A nuclear rotor with a frozen quasiparticle at spin 17/2: bounds from sums of squares

A rigid core with rotational constants a_k = 1, 6, 3 carries a fixed angular momentum j = (0, 0, 9/2). Its energy is Σ a_k (S_k − j_k)², less the constant 60.75. On the 18 states of S = 17/2, with [S_x, S_y] = iS_z,
H = S_x² + 6 S_y² + 3 S_z² − 27 S_z.
Bound the lowest eigenvalue E.

Bounds are rounded outwards (lower ones down, upper ones up). Gaps and percentages come from the printed numbers, unless stated otherwise.

A coherent state along the unit vector n has ⟨S_x²⟩ = 68 n_x² + 4.25, so ⟨H⟩ = 68 n_x² + 408 n_y² + 204 n_z² − 229.5 n_z + 42.5. At n = (0.54, 0, √0.7084), E ≤ 13.7. At the unrounded minimum the curvatures of ⟨H⟩/S are 9.219 and 80.00, so harmonic fluctuations would lower its 13.68 by (√80.00 − √9.219)²/4, to 4.95 (uncertified). With m the projection on the unrounded best n, the states m = 15/2 and 13/2 lie 44.6 and 86.5 above m = 17/2, and |⟨17/2|H|13/2⟩| ≈ 25.8. Mixing m ≥ 13/2 gives E ≤ 6.54, m ≥ 9/2 gives E ≤ 4.45 and m ≥ 1/2 gives E ≤ 1.85.

Berezin–Lieb. H is an integral over coherent-state projectors, which resolve the identity, of a function found by S_x → 9.5 n_x and S_x² → 9.5·10 n_x² − 4.75. So E is at least that function's minimum on the sphere. The function is 95 n_x² + 570 n_y² + 285 n_z² − 256.5 n_z − 47.5. Adding −95 (n² − 1) and completing squares, E ≥ −47.5 + 95 − 128.25²/190 ≥ −39.1.

Real squares. Adding −1 times the Casimir S_x² + S_y² + S_z² = 80.75 gives H − 80.75 = 5 S_y² + 2 S_z² − 27 S_z. Completing each square, E ≥ 80.75 − 13.5²/2 ≥ −10.4. Equality would need the sharp values S_y = 0 and S_z = 6.75, against ΔS_x ΔS_y ≥ |⟨S_z⟩|/2 = 3.375.

Complex squares are positive too, and bring in the commutators:
A = 0.05 S_x + 0.5 iS_y, A†A = 0.0025 S_x² + 0.25 S_y² − 0.025 S_z,
B = 2.05 S_z − 13.25, B†B = 4.2025 S_z² − 54.325 S_z + 175.5625.
With −0.95 times the Casimir,
H − 76.7125 = 0.05 S_x² + 5.05 S_y² + 2.05 S_z² − 27 S_z = A†A/0.05 + B†B/2.05 + r S_y² − 13.25²/2.05,
where r = 5.05 − 0.5²/0.05 ≈ 0.050 > 0. So E ≥ 76.7125 − 13.25²/2.05 ≥ −8.93.

Diagonalization gives E ≤ −0.0859, which is about 13.8 below the best coherent state's 13.68. Gaps are shares of that 13.8. The ground state's unrounded moments give ⟨A†A/0.05⟩ ≈ 1.6, ⟨B†B/2.05⟩ ≈ 7.2 and ⟨r S_y²⟩ ≈ 0.044. The harmonic estimate is too high by 36%. The best sums of squares of polynomials of degree d in the spin give these bounds, beside the (uncertified) moments of their dual solutions. Each row has its own certificate, which isn't printed, so d = 1 can beat the rounded squares above.
d | operators | E ≥ | gap | ⟨S_x²⟩ | ⟨S_y²⟩ | ⟨S_z²⟩ | ⟨S_z⟩ | time
1 | 4 | −8.8694 | 64% | 37.95 | 0.28 | 42.52 | 6.52 | 20 ms
2 | 9 | −0.1376 | 0.37% | 20.35 | 0.87 | 59.53 | 7.57 | 50 ms
3 | 16 | −0.0861 | 0.0014% | 20.08 | 0.87 | 59.80 | 7.58 | 0.1 s
exact | – | −0.0860 | – | 20.08 | 0.87 | 59.80 | 7.58 | –

For other spins, with the linear terms multiplied by S/8.5, the energy, that scale and each method's gap are below. The row S = 17/2 uses the figures above, and the others unrounded ones.
S | E ≤ | scale | Berezin–Lieb | real squares | d = 1 | d = 2
2 | 4.0 | 2.38 | 535% | 124% | 96% | ≤0.01%
4 | 5.0 | 6.00 | 346% | 85% | 67% | 0.095%
17/2 | 0.0 | 13.8 | 283% | 75% | 64% | 0.37%
17 | −35.3 | 25.3 | 301% | 91% | 84% | 1.9%
34 | −210.4 | 39.7 | 401% | 145% | 140% | 9.7%